The 5pπ level of BH⁵⁺ at R = 5 bohr

An electron in ℝ³ has H = −½Δ − 5/r_A − 1/r_B in atomic units, with A and B fixed 5 apart. In ξ = (r_A+r_B)/5 and η = (r_B−r_A)/5, 5pπ has axial angular momentum m = 1, 3 nodes in ξ and no node in η. We enclose the 5pπ eigenvalue E.

Bounds are rounded outwards (lower ones down, upper ones up). Gaps and percentages come from the printed numbers, unless stated otherwise.

At R = 0 the level is the 5p state of charge 6, at −18/25. At large R, 5pπ becomes A's n = 5 parabolic state with n₁ = 3, n₂ = 0, at −1/2.

With E = −(2/25)p², 2r_Ar_B(H−E) splits into
X = −∂(ξ²−1)∂ + 1/(ξ²−1) + p²(ξ²−1) − 30ξ on ξ > 1 and Y = −∂(1−η²)∂ + 1/(1−η²) + p²(1−η²) − 20η on |η| < 1.
Let α be X's fourth eigenvalue, and β Y's lowest. Both grow with p, and they cancel at the p of 5pπ. So any p and λ with α ≥ λ ≥ −β prove E ≥ −(2/25)p², and the reverse inequalities prove the reverse.

For a lower bound take p = 2.75 and λ = 4.5, and put ν = 30/2p = 60/11 and x = 5.5(ξ−1). Expand in Laguerre functions, f = √x e^(−x/2) Σ cₖLₖ⁽¹⁾(x), whose squared norms go as the binomials C(k+1,1). X is the diagonal 11(k+1) − ν(ν−1) − 30, plus D†D with D = x d/dx + x/2 − 49/11, minus 2.75/(x+11). D†D is a sum of squares that link neighbouring k. The last term is −1/4 plus more squares, since f²x/(x+11) is the minimum of (f−d)² + xd²/11 over a second series d with coefficients dₖ. Dropping the squares that reach k ≥ 5 can only lower X − 4.5. It leaves a diagonal tail ≥ 6.95 and this form, exact in the proof and rounded here:
−48.05c₀² − 74.10c₁² − 78.14c₂² − 60.19c₃² − 20.24c₄² + (3.955c₀ + 2c₁)² + 2(2.955c₁ + 3c₂)² + 3(1.955c₂ + 4c₃)² + 4(0.9545c₃ + 5c₄)² + 0.25(c₀ − d₀)² + 0.5(c₁ − d₁)² + 0.75(c₂ − d₂)² + (c₃ − d₃)² + 1.25(c₄ − d₄)² + 0.04545(d₀ − d₁)² + 0.1364(d₁ − d₂)² + 0.2727(d₂ − d₃)² + 0.4545(d₃ − d₄)².
Gaussian elimination, here and below on the exact form, gives the pivots 0.295 (d₀), −32.4 (c₀), 0.675 (d₁), −50.6 (c₁), 1.13 (d₂), −42.3 (c₂), 1.66 (d₃), 4.74 (c₃), 1.56 (d₄), 4.05 (c₄). Each negative one counts an eigenvalue under λ, and with 3 negative pivots, α ≥ 4.5.

On series Σ (2l+1)uₗPₗ⁽¹⁾(η) of associated Legendre functions, Y + 4.5 has the form Σ C(l+1,2)[(2l+1)(l²+l−15.5)uₗ² + 20(l+2)(uₗ−uₗ₊₁)² + 7.5625(l+2)(l+3)(uₗ−uₗ₊₂)²/(2l+3)]. Dropping the squares that reach l ≥ 7 leaves a tail ≥ 40.5 and this symmetric 6×6 band matrix:
l | diagonal | to l+1 | to l+2 | pivot
1 | 37.65 | −60 | −18.15 | 37.7
2 | 222.3 | −240 | −64.82 | 127
3 | 862.4 | −600 | −151.3 | 283
4 | 2559 | −1200 | −288.8 | 602
5 | 5844 | −2100 | – | 1541
6 | 9623 | – | – | 4161
With no negative pivot, β ≥ −4.5 and E ≥ −(2/25)(2.75)² ≥ −0.6050.

For an upper bound keep every square, but set the coefficients with k ≥ 5 or l ≥ 7 to zero, which can only raise α and β. At p = 2.74, λ = 4.3 and ν = 750/137, X − 4.3 gives
−48.09c₀² − 74.25c₁² − 78.50c₂² − 60.82c₃² − 21.23c₄² + (3.974c₀ + 2c₁)² + 2(2.974c₁ + 3c₂)² + 3(1.974c₂ + 4c₃)² + 4(0.9745c₃ + 5c₄)² + 5(−0.02555c₄)² + 0.25(c₀ − d₀)² + 0.5(c₁ − d₁)² + 0.75(c₂ − d₂)² + (c₃ − d₃)² + 1.25(c₄ − d₄)² + 0.04562(d₀ − d₁)² + 0.1369(d₁ − d₂)² + 0.2737(d₂ − d₃)² + 0.4562(d₃ − d₄)² + 0.6843d₄²,
with pivots 0.296 (d₀), −32.3 (c₀), 0.675 (d₁), −50.5 (c₁), 1.13 (d₂), −42.3 (c₂), 1.66 (d₃), 4.52 (c₃), 2.25 (d₄), −4.05 (c₄), so α < 4.3. Y + 4.3 gives Σ C(l+1,2)[(2l+1)(l²+l−15.7)uₗ² + 20(l+2)(uₗ−uₗ₊₁)² + 7.5076(l+2)(l+3)(uₗ−uₗ₊₂)²/(2l+3)], which is about −392 at (u₁, u₂, u₃, u₄, u₅, u₆) = (32, 18, 8, 3, 1, 0). So β < −4.3 and E < −0.6006.

Keeping N Laguerre and L Legendre terms, and tuning p, gives these bounds on E. The spreads are the distances between the two bounds on α, and on β, at the true p.
N | L | α spread | β spread | lower | upper | gap/(−E) | time
0 | 0 | – | – | −1.14 | none | – | 6 ms
5 | 2 | 7×10⁻⁵ | 15 | −0.782 | −0.544 | 39% | 7 ms
5 | 4 | 7×10⁻⁵ | 3 | −0.638 | −0.599 | 6.5% | 8 ms
5 | 6 | 7×10⁻⁵ | 0.04 | −0.60365 | −0.60302 | 0.10% | 7 ms
5 | 8 | 7×10⁻⁵ | 0.0002 | −0.6030763 | −0.6030725 | 0.00063% | 7 ms
6 | 10 | 2×10⁻⁶ | 3×10⁻⁷ | −0.603073520 | −0.603073492 | 4.6×10⁻⁶% | 8 ms
The first row, with no squares, solves 16p + 15/p − 225/p² = 48.25. With long cuts but one whole group of squares omitted, the bound is −0.812 without D†D (35% too low), −0.717 without 20(1−η) (19% too low), −0.658 without p²(1−η²) (9.1% too low) and −0.6042 without the differences of the dₖ (0.19% too low).

Uncertified, the eigenfunctions of X and Y for 5pπ have ⟨ξ⟩ = 2.227, ⟨ξ²⟩ = 6.244, ⟨η⟩ = 0.739 and ⟨η²⟩ = 0.579. So ⟨1/r_A⟩ = (2/5)(2.227 + 0.739)/(6.244 − 0.579) = 0.209, ⟨1/r_B⟩ = (2/5)(2.227 − 0.739)/(6.244 − 0.579) = 0.105. Their unrounded values give ⟨−½Δ⟩ = 0.549 and, by the virial theorem, dE/dR = 0.011.

Changing the number of η nodes from 0, cuts that reach a gap of 0.01% before rounding give:
level | ξ, η nodes | p | N | L | E
5pπ | 3, 0 | 2.7 | 5 | 7 | [−0.60312, −0.60306]
6dπ | 3, 1 | 2.4 | 6 | 8 | [−0.44880, −0.44877]
7fπ | 3, 2 | 2.1 | 7 | 9 | [−0.35604, −0.35603]
8gπ | 3, 3 | 1.9 | 7 | 9 | [−0.29003, −0.29000]
9hπ | 3, 4 | 1.7 | 9 | 10 | [−0.23107, −0.23106]